Young-diagram inequalities for the SU(4) chain of corner-sharing hexagons

For each n ∈ ℤ, the sites aₙ, bₙ, cₙ, dₙ and fₙ have four states (colours), P swaps two sites, and

H = Σₙ [2 [P(aₙ, bₙ) + P(aₙ, cₙ) + P(dₙ, aₙ₊₁) + P(fₙ, aₙ₊₁)] + P(bₙ, dₙ) + P(cₙ, fₙ)].

Bound the ground-state energy per cell, e, in exact rationals.

Bounds and percentage ranges are rounded outwards (lower ends down, upper ends up). The gap and percentages come from the printed bounds.

Averaged over n, let x = ⟨P(aₙ, bₙ) + P(aₙ, cₙ) + P(dₙ, aₙ₊₁) + P(fₙ, aₙ₊₁)⟩/4 and y = ⟨P(bₙ, dₙ) + P(cₙ, fₙ)⟩/2, so that e = 8x + 2y. A block here is two groups of sites, with one coupling inside each and one between them. The sum P(A) of all swaps in a group equals Σ(column − row) over the boxes of its Young diagram, which has at most four rows and is written by row lengths. The swaps across are P(A; B) = P(A ∪ B) − P(A) − P(B), and α⊗β → γ gives the diagrams of A, B and A ∪ B. A block's lowest level, averaged over its images under the lattice's symmetries, is a linear inequality on the means, and a linear program combines these.

Single bonds give x ≥ −1 and y ≥ −1, so e ≥ −8 − 2 = −10. Such blocks of three or four gain nothing in x and y alone.

Blocks of five sites:
- P(d₁, f₁, b₂, c₂; a₂) is least for [211]⊗[1] → [2111], at −5 + 2 = −3, so x ≥ −3/4 (the last optimum had −1).
Then e = 8x + 2y ≥ −6 − 2 = −8. An optimal point is x = −3/4, y = −1. Such blocks of six gain nothing in x and y alone.

Bring in the uncoupled p = ⟨P(aₙ, dₙ) + P(aₙ, fₙ) + P(bₙ, aₙ₊₁) + P(cₙ, aₙ₊₁)⟩/4, which must cancel in the end:
- 2P(a₁, d₁; b₁) − P(a₁, d₁) is least for [11]⊗[1] → [111], at 2(−3 + 1) − (−1) = −3, tied with [2]⊗[1] → [21], so 2x + 2y − p ≥ −3.
- P(c₁, d₁, f₁, b₂, c₂; a₂) is least for [221]⊗[1] → [2211], at −5 + 2 = −3, tied with [311]⊗[1] → [3111], so 4x + p ≥ −3.
Then e = 2x + (2x + 2y − p) + (4x + p) ≥ −3/2 − 3 − 3 = −15/2 = −7.5. An optimal point is x = −3/4, y = −3/4, p = 0.

All two-group blocks of up to six among seven consecutive sites (ordered a₁, b₁, c₁, d₁, f₁, a₂, …), with 12 unknowns, stay at −15/2. The uncoupled p was picked with hindsight, by trying subsets of the means in this program's certificate.

From above, take products of antisymmetrized blocks. A swap is −1 inside one, and between blocks its mean is the chance of equal colours. Periods of 1 and 2 cells were searched.
- Single sites, repeated every cell: give colour 1 to a₁, colour 2 to b₁, c₁ and colour 3 to d₁, f₁. Then x = 0 and y = 0, so e ≤ 0.
- Pairs, repeated every two cells: antisymmetrize a₁c₁ in colours {1, 2}, b₁d₁ in colours {3, 4}, f₁a₂ in colours {1, 2}, b₂d₂ in colours {3, 4} and c₂f₂ in colours {3, 4}. Then x = (6×0 − 2×1)/8 = −1/4 and y = (−3×1 + 1/2)/4 = −5/8, so e ≤ −13/4 = −3.25.
- Up to four sites, repeated every two cells: antisymmetrize b₁d₁ in colours {1, 2}, f₁a₂b₂c₂ in a singlet and d₂f₂a₃c₃ in a singlet. Then x = (2×1/4 − 6×1)/8 = −11/16 and y = (−1 + 3×1/4)/4 = −1/16, so e ≤ −45/8 = −5.625.

Numerically, weighted clusters of 8 sites certify e ≥ −7.102 (0.3 s for the best cluster tried), and a matrix-product state of bond dimension 32 certifies e ≤ −6.519 (9 s). The gap between the rational bounds −15/2 and −45/8 is 1.88, about 21% of the best upper bound's depth below the infinite-temperature energy of 2.5. By the numerical bounds, the rational lower bound's own error is 21 to 53% of that gap.

The matrix-product state has x = −0.694, y = −0.483 and p = 0.182 (uncertified).